Testing a trial state with one node for a sextic potential on the line

(a) A particle on the line has H = −d²/dx² + V with V = x⁶/2 + 4x⁴ + x²/2 (ħ²/2m = 1). E₀ < E₁ < … are its levels among even states. By symmetry all formulas are written for x > 0. The state ψ = (x² − 1/5)φ with φ = e^(−3x²/2) has as many nodes as the eigenfunction of E₁, and mean energy C. Prove or refute the claim E₁ ≤ C.
(b) As in (a), with V = x⁶/2 + 4x⁴ + 2x² and ψ = (x² − 1/6)φ.
(c) As in (a), with V = x⁶/2 + 4x⁴ + 4x² and ψ = (x² − 1/8)φ.

Bounds are rounded outwards (lower ones down, upper ones up), and C is rounded towards E₁. Gaps and percentages come from the rounded numbers as printed.

(a) The variational principle covers the trial state only if it is orthogonal to the exact lowest state. Here ψ′/φ = 13x/5 − 3x³. Averaging over the normalized φ², ⟨xⁿ⁺²⟩/⟨xⁿ⟩ = (n + 1)/6, so ⟨x²⟩ = 1/6, ⟨x⁴⟩ = 1/12, ⟨x⁶⟩ = 5/72, ⟨x⁸⟩ = 35/432 and ⟨x¹⁰⟩ = 35/288. Then
  norm = ⟨x⁴ − 2x²/5 + 1/25⟩ = 1/12 − 1/15 + 1/25 = 17/300
  kinetic = ⟨9x⁶ − 78x⁴/5 + 169x²/25⟩ = 5/8 − 13/10 + 169/150 = 271/600
  potential = ⟨x¹⁰/2 + 19x⁸/5 − 27x⁶/25 − x⁴/25 + x²/50⟩ = 35/576 + 133/432 − 3/40 − 1/300 + 1/300 = 2537/8640
so C = (271/600 + 2537/8640)/(17/300) = 32197/2448 > 13.152.

The harmonic potential V₀ = 9x² has levels eₙ = 3(4n + 1). Since
  V − V₀ + 33/8 = x⁶/2 + 4x⁴ − 17x²/2 + 33/8 = (x² − 1)²(x²/2 + 3) + 2(x² − 3/4)² ≥ 0
min–max gives E₁ ≥ 15 − 33/8 = 87/8.

A second Ritz value is always an upper bound. Take φ = e^(−7x²/4) and the orthogonal χ = (x² − 1/7)φ. Matrix elements are taken as (g, Hh) = ∫(g′h′ + Vgh). Averaging over the normalized φ², ⟨xⁿ⁺²⟩/⟨xⁿ⟩ = (n + 1)/7, so ⟨x²⟩ = 1/7, ⟨x⁴⟩ = 3/49, ⟨x⁶⟩ = 15/343, ⟨x⁸⟩ = 15/343 and ⟨x¹⁰⟩ = 135/2401. Then
  (φ, Hφ) = ⟨x⁶/2 + 4x⁴ + 51x²/4⟩ = 15/686 + 12/49 + 51/28 = 2865/1372
  (φ, Hχ) = ⟨x⁸/2 + 55x⁶/14 + 341x⁴/28 − 247x²/28⟩ = 15/686 + 825/4802 + 1023/1372 − 247/196 = −1541/4802
  (χ, Hχ) = ⟨x¹⁰/2 + 27x⁸/7 + 2277x⁶/196 − 1721x⁴/98 + 1227x²/196⟩ = 135/4802 + 405/2401 + 34155/67228 − 5163/4802 + 1227/1372 = 17613/33614
  ‖χ‖² = ⟨x⁴ − 2x²/7 + 1/49⟩ = 3/49 − 2/49 + 1/49 = 2/49
The Ritz values solve (E − 2865/1372)(E − 17613/1372) = 2374681/941192, so E₀ ≤ 10239/1372 − √((3687/686)² + 2374681/941192) < 1.859 and E₁ ≤ 10239/1372 + √((3687/686)² + 2374681/941192) < 13.068. That is less than C, so the claim is true here.

So 10.875 ≤ E₁ ≤ 13.068, a gap of 20% of the spacing E₁ − E₀ (11.0). Numerically (uncertified) E₁ ≈ 12.8455. On the same scale the lower bound misses it by 18%, and the upper by 2.0%.

(b) Here ψ′/φ = 5x/2 − 3x³. Averaging over the normalized φ², ⟨xⁿ⁺²⟩/⟨xⁿ⟩ = (n + 1)/6, so ⟨x²⟩ = 1/6, ⟨x⁴⟩ = 1/12, ⟨x⁶⟩ = 5/72, ⟨x⁸⟩ = 35/432 and ⟨x¹⁰⟩ = 35/288. Then
  norm = ⟨x⁴ − x²/3 + 1/36⟩ = 1/12 − 1/18 + 1/36 = 1/18
  kinetic = ⟨9x⁶ − 15x⁴ + 25x²/4⟩ = 5/8 − 5/4 + 25/24 = 5/12
  potential = ⟨x¹⁰/2 + 23x⁸/6 + 49x⁶/72 − 5x⁴/9 + x²/18⟩ = 35/576 + 805/2592 + 245/5184 − 5/108 + 1/108 = 989/2592
so C = (5/12 + 989/2592)/(1/18) = 2069/144 > 14.36.

The harmonic potential V₀ = 9x² has levels eₙ = 3(4n + 1). Since
  V − V₀ + 17/6 = x⁶/2 + 4x⁴ − 7x² + 17/6 = (x² − 2/3)²(x²/2 + 59/30) + (27/10)(x² − 23/27)² ≥ 0
min–max gives E₁ ≥ 15 − 17/6 = 73/6.

Take φ = e^(−7x²/4) and the orthogonal χ = (x² − 1/7)φ. Averaging over the normalized φ², ⟨xⁿ⁺²⟩/⟨xⁿ⟩ = (n + 1)/7, so ⟨x²⟩ = 1/7, ⟨x⁴⟩ = 3/49, ⟨x⁶⟩ = 15/343, ⟨x⁸⟩ = 15/343 and ⟨x¹⁰⟩ = 135/2401. Then
  (φ, Hφ) = ⟨x⁶/2 + 4x⁴ + 57x²/4⟩ = 15/686 + 12/49 + 57/28 = 3159/1372
  (φ, Hχ) = ⟨x⁸/2 + 55x⁶/14 + 383x⁴/28 − 253x²/28⟩ = 15/686 + 825/4802 + 1149/1372 − 253/196 = −1247/4802
  (χ, Hχ) = ⟨x¹⁰/2 + 27x⁸/7 + 2571x⁶/196 − 1763x⁴/98 + 1233x²/196⟩ = 135/4802 + 405/2401 + 38565/67228 − 5289/4802 + 1233/1372 = 19083/33614
  ‖χ‖² = ⟨x⁴ − 2x²/7 + 1/49⟩ = 3/49 − 2/49 + 1/49 = 2/49
The Ritz values solve (E − 3159/1372)(E − 19083/1372) = 1555009/941192, so E₀ ≤ 11121/1372 − √((3981/686)² + 1555009/941192) < 2.17 and E₁ ≤ 11121/1372 + √((3981/686)² + 1555009/941192) < 14.05. That is less than C, so the claim is true here.

So 12.16 ≤ E₁ ≤ 14.05, a gap of 16% of the spacing E₁ − E₀ (11.8). Numerically (uncertified) E₁ ≈ 13.903. On the same scale the lower bound misses it by 15%, and the upper by 1.2%.

(c) Here ψ′/φ = 19x/8 − 3x³. Averaging over the normalized φ², ⟨xⁿ⁺²⟩/⟨xⁿ⟩ = (n + 1)/6, so ⟨x²⟩ = 1/6, ⟨x⁴⟩ = 1/12, ⟨x⁶⟩ = 5/72, ⟨x⁸⟩ = 35/432 and ⟨x¹⁰⟩ = 35/288. Then
  norm = ⟨x⁴ − x²/4 + 1/64⟩ = 1/12 − 1/24 + 1/64 = 11/192
  kinetic = ⟨9x⁶ − 57x⁴/4 + 361x²/64⟩ = 5/8 − 19/16 + 361/384 = 145/384
  potential = ⟨x¹⁰/2 + 31x⁸/8 + 385x⁶/128 − 15x⁴/16 + x²/16⟩ = 35/576 + 1085/3456 + 1925/9216 − 5/64 + 1/96 = 14263/27648
so C = (145/384 + 14263/27648)/(11/192) = 24703/1584 > 15.59.

The harmonic potential V₀ = 49x²/4 has levels eₙ = (7/2)(4n + 1). Since
  V − V₀ + 23/6 = x⁶/2 + 4x⁴ − 33x²/4 + 23/6 = (1/2)x²(x² − 1)² + 5(x² − 7/8)² + 1/192 ≥ 0
min–max gives E₁ ≥ 35/2 − 23/6 = 41/3.

Take φ = e^(−7x²/4) and the orthogonal χ = (x² − 1/7)φ. Averaging over the normalized φ², ⟨xⁿ⁺²⟩/⟨xⁿ⟩ = (n + 1)/7, so ⟨x²⟩ = 1/7, ⟨x⁴⟩ = 3/49, ⟨x⁶⟩ = 15/343, ⟨x⁸⟩ = 15/343 and ⟨x¹⁰⟩ = 135/2401. Then
  (φ, Hφ) = ⟨x⁶/2 + 4x⁴ + 65x²/4⟩ = 15/686 + 12/49 + 65/28 = 3551/1372
  (φ, Hχ) = ⟨x⁸/2 + 55x⁶/14 + 439x⁴/28 − 261x²/28⟩ = 15/686 + 825/4802 + 1317/1372 − 261/196 = −855/4802
  (χ, Hχ) = ⟨x¹⁰/2 + 27x⁸/7 + 2963x⁶/196 − 1819x⁴/98 + 1241x²/196⟩ = 135/4802 + 405/2401 + 44445/67228 − 5457/4802 + 1241/1372 = 21043/33614
  ‖χ‖² = ⟨x⁴ − 2x²/7 + 1/49⟩ = 3/49 − 2/49 + 1/49 = 2/49
The Ritz values solve (E − 3551/1372)(E − 21043/1372) = 731025/941192, so E₀ ≤ 12297/1372 − √((4373/686)² + 731025/941192) < 2.53 and E₁ ≤ 12297/1372 + √((4373/686)² + 731025/941192) < 15.40. That is less than C, so the claim is true here.

So 13.66 ≤ E₁ ≤ 15.40, a gap of 14% of the spacing E₁ − E₀ (12.7). Numerically (uncertified) E₁ ≈ 15.256. On the same scale the lower bound misses it by 13%, and the upper by 1.1%.